Free energy of a mixed-spin Heisenberg cluster of six sites

Quantum spins a, c, d, f of size 3/2 and b, e of size 1/2 have H = ΣJ S·S′ = a·b + a·e + b·c + b·d + d·e + e·f − 2 (b·e + c·d). With ħ and Boltzmann's constant 1, bound F = −T ln Z at T = 4.

Bounds are rounded outwards (lower ones down, upper ones up), and the gaps between them come from the printed numbers.

There are 4⁴ × 2² = 1024 states. With X = S(S + 1) = 15/4 and 3/4, the means mₙ of Hⁿ over them are m₁ = 0, m₂ = ΣJ²XX′/3 = (6×(3/4)×(15/4) + 4×(3/4)² + 4×(15/4)²)/3 = 201/8 and, with three triangles, abe, bcd and bde, m₃ = (2/3)ΣΠ(JX) − ΣJ³XX′/6 = (2/3)(−2×135/32 − 675/32) − (−801/8)/6 = −3. Exact integer traces give the next ones as 21771/16, −28125/32, 6173733/64, −16366959/128.

Adding angular momenta, b·(a + c + d) ≥ −11/4, e·(a + d + f) ≥ −11/4, −2 b·e ≥ −1/2 and −2 c·d ≥ −9/2, so H ≥ −21/2. Likewise b·(a + c + d) ≤ 9/4, e·(a + d + f) ≤ 9/4, −2 b·e ≤ 3/2 and −2 c·d ≤ 15/2, so H ≤ 27/2.

Z/1024 is the mean over the spectrum of φ(x) = exp(−(1/4)x), whose derivatives alternate in sign. A Gauss, Radau or Lobatto rule replaces the spectrum by a few weighted nodes with the same first K moments. It fixes none, one or both of those two ends as nodes, and the others are the roots of an orthogonal polynomial. By Hermite's remainder it overestimates Z if it has a node at −21/2, and otherwise underestimates it.
K = 2: Radau gives (67/361) φ(−21/2) + (294/361) φ(67/28) ≈ 2.562 + 0.448, so F ≥ −32.134.
   Radau gives (486/553) φ(−67/36) + (67/553) φ(27/2) ≈ 1.3995 + 0.0041, so F ≤ −29.082.
K = 3: Lobatto gives 0.12754 φ(−21/2) + 0.8138 φ(209/311) + 0.05869 φ(27/2) ≈ 1.761 + 0.688 + 0.002, so F ≥ −31.312.
   Gauss, from the roots of 536x² + 64x − 13467, gives 0.49405 φ(−5.0725) + 0.50595 φ(4.953) ≈ 1.7559 + 0.1467, so F ≤ −30.298.
K = 4: Radau, from the roots of 11988x² − 42118x − 196991, gives 0.06650 φ(−21/2) + 0.5733 φ(−2.661) + 0.3602 φ(6.175) ≈ 0.918 + 1.115 + 0.077, so F ≥ −30.713.
   Radau, from the roots of 113444x² + 293506x − 2329243, gives 0.3877 φ(−6.006) + 0.5889 φ(3.419) + 0.02336 φ(27/2) ≈ 1.7402 + 0.2505 + 0.0008, so F ≤ −30.481.
K = 5: Lobatto, from the roots of x² − 1.43180x − 17.8312, gives 0.053295 φ(−21/2) + 0.49787 φ(−3.5671) + 0.4380 φ(4.999) + 0.01080 φ(27/2) ≈ 0.7357 + 1.2145 + 0.1255 + 0.0004, so F ≥ −30.648.
   Gauss, from the roots of x³ + 0.87929x² − 54.052x − 19.092, gives 0.21082 φ(−7.6330) + 0.53615 φ(−0.35201) + 0.2530 φ(7.106) ≈ 1.4212 + 0.5855 + 0.0428, so F ≤ −30.596.
K = 6: Radau, from the roots of x³ − 4.107x² − 36.53x + 62.84, gives 0.03724 φ(−21/2) + 0.3300 φ(−5.213) + 0.4511 φ(1.552) + 0.1817 φ(7.768) ≈ 0.514 + 1.215 + 0.306 + 0.026, so F ≥ −30.619.
   Radau, from the roots of x³ + 3.4617x² − 47.370x − 72.115, gives 0.16315 φ(−8.1765) + 0.507491 φ(−1.4343) + 0.324374 φ(6.1491) + 0.00498426 φ(27/2) ≈ 1.260 + 0.726 + 0.070 + 0.0002, so F ≤ −30.609.

Twenty traces took 0.4 s. Gaps are relative to −T ln 1024 − F, which is 2.89 at the last row's midpoint.
K | F ≥ | F ≤ | gap
6 | −30.6188 | −30.6092 | 0.33%
7 | −30.6161 | −30.6145 | 0.055%
8 | −30.61514 | −30.61491 | 0.0080%
9 | −30.615072 | −30.615043 | 0.0010%
10 | −30.6150543 | −30.6150510 | 0.00011%
11 | −30.61505318 | −30.61505280 | 1.3×10⁻⁵%
For the lower bound at K = 6, the bond-by-bond floor −25/2 gives −30.6225, and the floor −10.41 from a certified diagonalization gives −30.6186.

The susceptibility has χT = tr M²e^(−H/T)/Z, with M = ΣSᶻ. The same rules bound that trace, on the spectrum weighted by M², and it is divided by the opposite bound on Z. The mean of M² over all states is ΣX/3 = 11/2, that of M²H is (2/9)ΣJXX′ = −11/4, and higher powers of H give 2027/16, −3907/32, 110373/16, −1702227/128. With K = 12:
T | F ≥ | F ≤ | χT ≥ | χT ≤
16 | −111.686 | −111.685 | 5.646 | 5.647
8 | −56.990 | −56.989 | 5.734 | 5.735
4 | −30.616 | −30.615 | 5.782 | 5.783
2 | −18.721 | −18.720 | 5.897 | 5.898
1 | −13.832 | −13.826 | 6.77 | 6.85